Josephson array at offset charge 1/2 on the body-centred cubic lattice: moment bootstrap

On the infinite body-centred cubic lattice, each site has a phase θ and an integer charge n = −i∂/∂θ. A site has 8 neighbours. With ν = n − 1/2 and θ_ij = θ_i − θ_j,
H = ½ Σ ν_i² − 0.05 Σ_⟨ij⟩ cos θ_ij.
Bound the ground-state energy per site, e.

Bounds and proved ranges are rounded outwards (lower ends down, upper ends up). Gaps come from the rounded bounds.

A first lower bound is an uncertainty relation. Let C + iS = 0.05 Σ_j exp i(θ − θ_j) around a site, so that C² + S² ≤ 0.16. For A = ν − i(3/4)S, A†A ≥ 0 reads ν² ≥ ¾C − (9/16)S². A site's energy is at least ½ν² − ½C ≥ (9/32)C² − (1/8)C − 0.045, so e ≥ −53/900. Using instead ν² ≥ 1/4 and C ≤ 0.4 gives −0.075.

Trial states give the upper bounds 0.0643 from a mean-field product with ⟨n⟩ = 0.50 and |⟨exp iθ⟩| = 0.60; 0.0637 from a product of clusters of 4 sites.

The bootstrap works with the moments of a large periodic lattice's ground state, which stays a ground state when averaged over the space group, complex conjugation, the global phase and (θ, ν) → (−θ, −ν). Let 1 be a neighbour of site 0, with a prime for another such neighbour, and average over the choices. Products are Weyl-ordered. Then
e = ½⟨ν²⟩ − 0.2⟨cos(θ₀ − θ₁)⟩.
Minimizing this under constraints that the ground state obeys gives a lower bound. For any operators O, the matrix ⟨O†O′⟩ is positive (positivity), and ⟨[H, O]⟩ = 0 (stationarity). As no O can lower the energy, the matrix G(O, O′) = ½⟨O†[H, O′] + O′†[H, O]⟩ is positive too (stability). For example,
⟨[H, ν₀ exp i(θ₀ − θ₁)]⟩ = −0.025 − 0.175⟨cos(θ₁ − θ₁′)⟩ − ⟨ν₀ν₁ cos(θ₀ − θ₁)⟩ + ⟨ν₀² cos(θ₀ − θ₁)⟩ + 0.025⟨cos(2θ₀ − 2θ₁)⟩ + 0.175⟨cos(2θ₀ − θ₁ − θ₁′)⟩ = 0
G(ν, ν) = 0.2⟨cos(θ₀ − θ₁)⟩
G(exp(iθ), exp(iθ)) = 1/2
G(ν exp(iθ), ν exp(iθ)) = 1/8 + (3/2)⟨ν²⟩ + 0.2⟨cos(θ₀ − θ₁)⟩
G(exp(iθ), ν exp(iθ)) = 1/4 + ⟨ν²⟩

The first rung is positivity for the operators 1, ν₀, and ν_j and exp ±iθ_0j for the 8 neighbours j of site 0. Later rungs add stationarity and stability, which grow with the moments in use, and these groups of operators (not counting any that the first rung has):
phases (9 operators): exp iθ within one step
two-step (108 operators): exp iθ_ik for two-step paths ijk that contain site 0
doubles (16 operators): exp 2iθ_ij on bonds at site 0
kicks (50 operators): exp iθ_i times 1, ν_i, ν_j or exp iθ_ij on the same bonds
currents (32 operators): ν_i exp ±iθ_ij there
integers: ⟨O†N(N − 1)O′⟩ is positive for phase factors O, as N = n₀ or n₀ + n_j is a whole number
Each dual certificate is checked in interval arithmetic. Its residual is controlled by a priori bounds from ⟨ν²⟩ ≤ 0.66, which holds because e is at most the energy of n = 0.

Each row keeps the earlier constraints. Where there was a choice, the first column shows the gap that each candidate would leave, and the best was taken. Gaps to 0.0637 are relative to the best trial state's gain over the state n = 0, which is 1/8 − 0.0637 = 0.0613.
gap if added | added | moments | largest matrix | e ≥ | gap | seconds (other candidates excluded)
– | first rung | 13 | 26 | −0.0390 | 168% | 0.02
phases 168%, two-step 139%, doubles 143%, kicks 122%, currents 123%, integers 96%, stationarity 168%, stability 168% | integers | 71 | 26 | 0.0049 | 96% | 0.03
phases 96%, two-step 77%, doubles 71%, kicks 37%, currents 38%, stationarity 96%, stability 96% | kicks | 87 | 50 | 0.0413 | 37% | 0.09
phases 37%, two-step 36%, doubles 37%, currents 29%, stationarity 36%, stability 37% | currents | 90 | 58 | 0.0457 | 29% | 0.1
phases 29%, two-step 19%, doubles 28%, stationarity 29%, stability 29% | two-step | 496 | 166 | 0.0519 | 19% | 2
phases 19%, doubles 19%, stationarity 19%, stability 19% | doubles | 525 | 182 | 0.0520 | 19% | 2
phases 19%, stationarity 19%, stability 19% | stationarity | 525 | 182 | 0.0520 | 19% | 2
phases 19%, stability 19% | stability | 764 | 182 | 0.0521 | 19% | 7
– | phases | 764 | 182 | 0.0521 | 19% | 6
The last rung has 37 stationarity equations. Its gap is 115% without integers, 33% without currents, 26% without two-step and still 19% without any one of stationarity, stability, doubles, kicks or phases.

Some optimal moments of the first and last rungs follow. They are uncertified, and quantities at an optimum use their unrounded values. Extremizing a moment on the last rung, with the energy held below the best trial state's, proves a range for it. A dash marks a first-rung moment that isn't in e, or a range that wasn't calculated.
moment | first rung | last rung | proved range
⟨ν²⟩ | 0.061 | 0.273 | 0.254 to 0.308
⟨cos(θ₀ − θ₁)⟩ | 0.35 | 0.42 | 0.31 to 0.46
⟨ν₀ν₁⟩ | – | −0.04 | −0.12 to 0.08
⟨cos(2θ₀ − 2θ₁)⟩ | – | 0.010 | –
At the last optimum, G(exp(iθ), ν exp(iθ))² ≤ G(exp(iθ), exp(iθ)) G(ν exp(iθ), ν exp(iθ)) reads 0.523² ≤ 0.500 × 0.618. In all, 0.0521 ≤ e ≤ 0.0637.

With integers, kicks, currents, two-step and doubles added, at other Josephson couplings:
factor | e ≥ | trial state's e | ⟨ν²⟩
1/4 | 0.1089 | 0.1118 | 0.249 to 0.263
1/2 | 0.0914 | 0.0972 | 0.249 to 0.284
2 | −0.043 | −0.019 | 0.25 to 0.46
4 | −0.268 | −0.227 | 0.29 to 0.72